Bazley's bounds for two anyons with statistics parameter 1/3 in a trap, with dipolar repulsion

Two anyons in a plane gain the phase exp(iπα), α = 1/3, on exchange, and their wavefunction vanishes at contact. They have H = ½(p₁² + p₂² + r₁² + r₂²) + V in oscillator units, with V = 10/r³ at distance r. E is the lowest level with relative angular momentum −2 + α and an unexcited centre of mass.

Bounds are rounded outwards (lower ones down, upper ones up). Gaps and other percentages come from the printed numbers.

Write the state as f(r) times the free r^(5/3) exp(−r²/4). On f, H = 11/3 + K + V, and means ⟨…⟩ have the weight r^(13/3) exp(−r²/2). Here Krᵏ = k rᵏ − k(k + 10/3) rᵏ⁻², so Kr² = −32/3 + 2r² and Kr⁴ = −(88/3)r² + 4r⁴. ⟨Krᵏ⟩ = 0 and ⟨r⟩ = μ = √2 Γ(19/6)/Γ(8/3) ≈ 2.204228 give ⟨r⁻³⟩ = (9/91)μ, ⟨r⁻¹⟩ = (3/13)μ, ⟨r²⟩ = 16/3, ⟨r³⟩ = (19/3)μ, ⟨r⁴⟩ = 352/9, ⟨r⁵⟩ = (475/9)μ, ⟨r⁶⟩ = 9856/27, ⟨r⁷⟩ = (14725/27)μ, ⟨r⁸⟩ = 335104/81, ⟨r⁹⟩ = (544825/81)μ and ⟨r¹¹⟩ = (23427475/243)μ.

K has eigenfunctions f₀ = 1, f₁ = 1 − (3/16)r² and f₂ = 1 − (3/8)r² + (9/352)r⁴, at 0, 2 and 4, and ⟨f₁²⟩ = ⟨1 − (3/8)r² + (9/256)r⁴⟩ = 1 − 2 + 11/8 = 3/8 and ⟨f₂²⟩ = ⟨1 − (3/4)r² + (135/704)r⁴ − (27/1408)r⁶ + (81/123904)r⁸⟩ = 1 − 4 + 15/2 − 7 + 119/44 = 9/44. If P projects on the first n, Schwarz's inequality gives Bazley's V ≥ P(PV⁻¹P)⁻¹P. K plus this smaller operator is an n × n matrix with all other levels untouched, so its levels are lower bounds. V⁻¹ = r³/10 needs
⟨f₀|r³|f₀⟩ = ⟨r³⟩ = (19/3)μ
⟨f₀|r³|f₁⟩ = ⟨r³ − (3/16)r⁵⟩ = (19/3)μ − (475/48)μ = −(57/16)μ
⟨f₁|r³|f₁⟩ = ⟨r³ − (3/8)r⁵ + (9/256)r⁷⟩ = (19/3)μ − (475/24)μ + (14725/768)μ = (1463/256)μ
⟨f₀|r³|f₂⟩ = ⟨r³ − (3/8)r⁵ + (9/352)r⁷⟩ = (19/3)μ − (475/24)μ + (14725/1056)μ = (171/352)μ
⟨f₁|r³|f₂⟩ = ⟨r³ − (9/16)r⁵ + (135/1408)r⁷ − (27/5632)r⁹⟩ = (19/3)μ − (475/16)μ + (73625/1408)μ − (544825/16896)μ = −(18639/5632)μ
⟨f₂|r³|f₂⟩ = ⟨r³ − (3/4)r⁵ + (135/704)r⁷ − (27/1408)r⁹ + (81/123904)r¹¹⟩ = (19/3)μ − (475/12)μ + (73625/704)μ − (544825/4224)μ + (23427475/371712)μ = (665817/123904)μ.
Normalized, V⁻¹ ≈ [[1.396, −1.282, 0.2368], [−1.282, 3.359, −2.634], [0.2368, −2.634, 5.791]], which is inverted before rounding.
n = 1 gives the level 10/((19/3)μ) ≈ 0.716 < 2, so E − 11/3 ≥ 0.716.
For n = 2, inverting and adding K gives [[1.103, 0.421], [0.421, 2.458]], with lowest eigenvalue 1.7805 − √(0.6775² + 0.421²) ≈ 0.983 < 4, so E − 11/3 ≥ 0.982.
For n = 3, inverting and adding K gives [[1.337, 0.727, 0.276], [0.727, 2.858, 0.360], [0.276, 0.360, 4.325]], with lowest eigenvalue 1.041 < 6, so E − 11/3 ≥ 1.040.

From above, ⟨1/r³ − (3/16)/r⟩ = (9/91)μ − (9/208)μ = (81/1456)μ and ⟨1/r³ − (3/8)/r + (9/256)r⟩ = (9/91)μ − (9/104)μ + (9/256)μ = (1107/23296)μ give the Ritz matrix [[2.180, 2.002], [2.002, 4.793]], with lowest eigenvalue 3.4865 − √(1.3065² + 2.002²) ≈ 1.096. Here are the bounds on E − 11/3, with gaps relative to V's shift of this level, about 1.06.
n | lower | upper | gap
1 | 0.716 | 2.181 | 138%
2 | 0.982 | 1.096 | 11%
4 | 1.0563 | 1.0663 | 0.94%
8 | 1.06443 | 1.06482 | 0.037%
16 | 1.064717 | 1.064786 | 0.0065%
32 | 1.064730 | 1.064748 | 0.0017%
The last step divides the gap by 0.0065/0.0017 ≈ 3.8, and 55% of the rest is the lower bound's, measured from the middle of the final enclosure. Inner projections and Rayleigh–Ritz on 16 powers of r, odd ones included (0.10 s), give 1.064739812 ≤ E − 11/3 ≤ 1.064739862. Altogether 4.731406478 ≤ E ≤ 4.731406529.